Closed-form bounds for a C₁₃H₁₃ radical with one hexagon in the Hubbard model

The molecule is C₁₃H₁₃, with the SMILES [CH2]C(=C)C(=C)C1=CC=CC(=C)C1=C. Its 13 carbons, numbered in that order, have one π orbital each, and the 13 bonds are 1–2–3, 4–5, 6–7–8–9–10–11, 12–13, 2–4, 4–6, 6–12 and 10–12. The Hamiltonian is H = −t Σ hᵢⱼ + U Σ nᵢ↑nᵢ↓, where hᵢⱼ = Σσ (c†ᵢσ cⱼσ + h.c.) hops along a bond. Here t = 1 and U = 4, so energies are in units of t.

We bracket E₀, the lowest energy of this finite lattice model with 13 π electrons, from the bond graph and its spectrum. Working figures are rounded, while bounds come from interval arithmetic.

Bounds are rounded outwards (lower ones down, upper ones up), and working figures to the nearest. Gaps and percentages come from the printed bounds, and a percentage after “at least” is rounded down.

The graph is bipartite, with the seven atoms 1, 3, 4, 7, 9, 11 and 12 on one sublattice and six on the other, so by Lieb's theorem the ground state has spin 1/2. Its adjacency matrix A has one zero eigenvalue, and the others are ±x, where y = x² solves y⁶ − 13y⁵ + 60y⁴ − 122y³ + 110y² − 36y + 2 = 0. So x = 2.3477, 1.8968, 1.3047, 1.2546, 0.7384 and 0.2628. Dropping the repulsion gives E₀ ≥ −2Σx ≥ −15.610.

At half filling the repulsion equals 2Σ(nᵢ − 1)². Give each atom all of its repulsion and half of each hop. Its d neighbours act as one orbital with hopping √d/2, so that star's lowest energy is 1 − √(1 + d). With five of degree 1, three of degree 2 and five of degree 3, E₀ ≥ −5×0.4143 − 3×0.7321 − 5×1.0000 = −9.2678.

Langer and Mattis's bound splits H − 13 by spin, into two copies of Tσ + Σsᵢ(nᵢσ − ½), where Tσ is one spin's hopping and sᵢ = 2nᵢ,−σ − 1 = ±1 is conserved. With s the diagonal matrix of those signs, each is at least −½tr√(A² + 1 − (As + sA)). Changing sign on one sublattice reverses only the last term, so by concavity it can be dropped:
E₀ ≥ 13 − tr√(A² + 1) ≈ 13 − 2(2.5518 + 2.1443 + 1.6438 + 1.6044 + 1.2431 + 1.0340) − 1 = −8.4428, and the certified bound is E₀ ≥ −8.443.

Counting closed walks avoids the eigenvalues. From tr A² = 26, Jensen's inequality gives E₀ ≥ 13 − 13√(2 + 1) ≥ −9.517. The graph has 13 bonds, 18 two-bond paths, 22 three-bond paths, five three-armed stars and one 6-cycle, so tr A⁴ = 2×13 + 4×18 = 98 and tr A⁶ = 2×13 + 12×18 + 6×22 + 12×5 + 12×1 = 446. The Gauss rule with these moments of y = x² has nodes at the roots of 299y² − 1625y + 996, 0.704 and 4.731, with weights 8.816 and 4.184. It can only overestimate √(y + 1), whose fourth derivative is negative, so E₀ ≥ −8.525, which recovers 92% of the 1.074 that Jensen lost.

For upper bounds, let the two spins fill the negative levels of −A with opposite staggered potentials ±Δ. At Δ = 1.6, with ω = √(x² + Δ²), each eigenvalue ±x contributes −x²/ω to the hopping energy and Δ/ω to the total staggered moment.

x | eigenvalues | ω | x²/ω | Δ/ω
2.3477 | 2 | 2.841 | 1.940 | 0.563
1.8968 | 2 | 2.482 | 1.450 | 0.645
1.3047 | 2 | 2.065 | 0.824 | 0.775
1.2546 | 2 | 2.033 | 0.774 | 0.787
0.7384 | 2 | 1.762 | 0.309 | 0.908
0.2628 | 2 | 1.621 | 0.043 | 0.987
0.0000 | 1 | 1.600 | 0.000 | 1.000

The hopping energy is −10.680, and the moment per atom is m = 0.7946. Each atom's double occupancy is (1 − mᵢ²)/4, and uneven moments only lower the total, so this spin-density wave's repulsion is at most 13(1 − m²) ≈ 4.792, and E₀ ≤ −5.888. A self-consistent unrestricted determinant reaches −5.976, with |n↑ − n↓| = 0.89 (1, 3), 0.88 (5, 11, 13), 0.77 (7, 9), 0.76 (8), 0.69 (4, 6) and 0.68 (2, 10, 12) on the atoms in brackets.

A product of singlets puts the six-electron ground state on the hexagon {6, 7, 8, 9, 10, 12} (at most −3.6687) and the two-electron one on 2–3 and 4–5 (2 − √8 = −0.8284 each), and leaves one electron on each of atoms 1, 11 and 13. The other five bonds average to zero, so E₀ ≤ −5.325.

With the unrestricted determinant, −8.443 ≤ E₀ ≤ −5.976, a gap of 41% of that state's binding energy from separate atoms. A matrix-product state of bond dimension 200 reaches −7.213, so at least 50% of that gap is on the upper side. Redoing the closed-form constructions at other U gives:

U | E₀ ≥ | ≤ spin-density wave | ≤ product of singlets | gap to the best of these
0.5 | −14.227 | −13.995 | −10.806 | 1.7%
1 | −13.049 | −12.405 | −9.724 | 5.2%
2 | −11.133 | −9.509 | −7.881 | 17%
8 | −5.478 | −3.163 | −2.992 | 73%
16 | −3.082 | −1.613 | −1.552 | 91%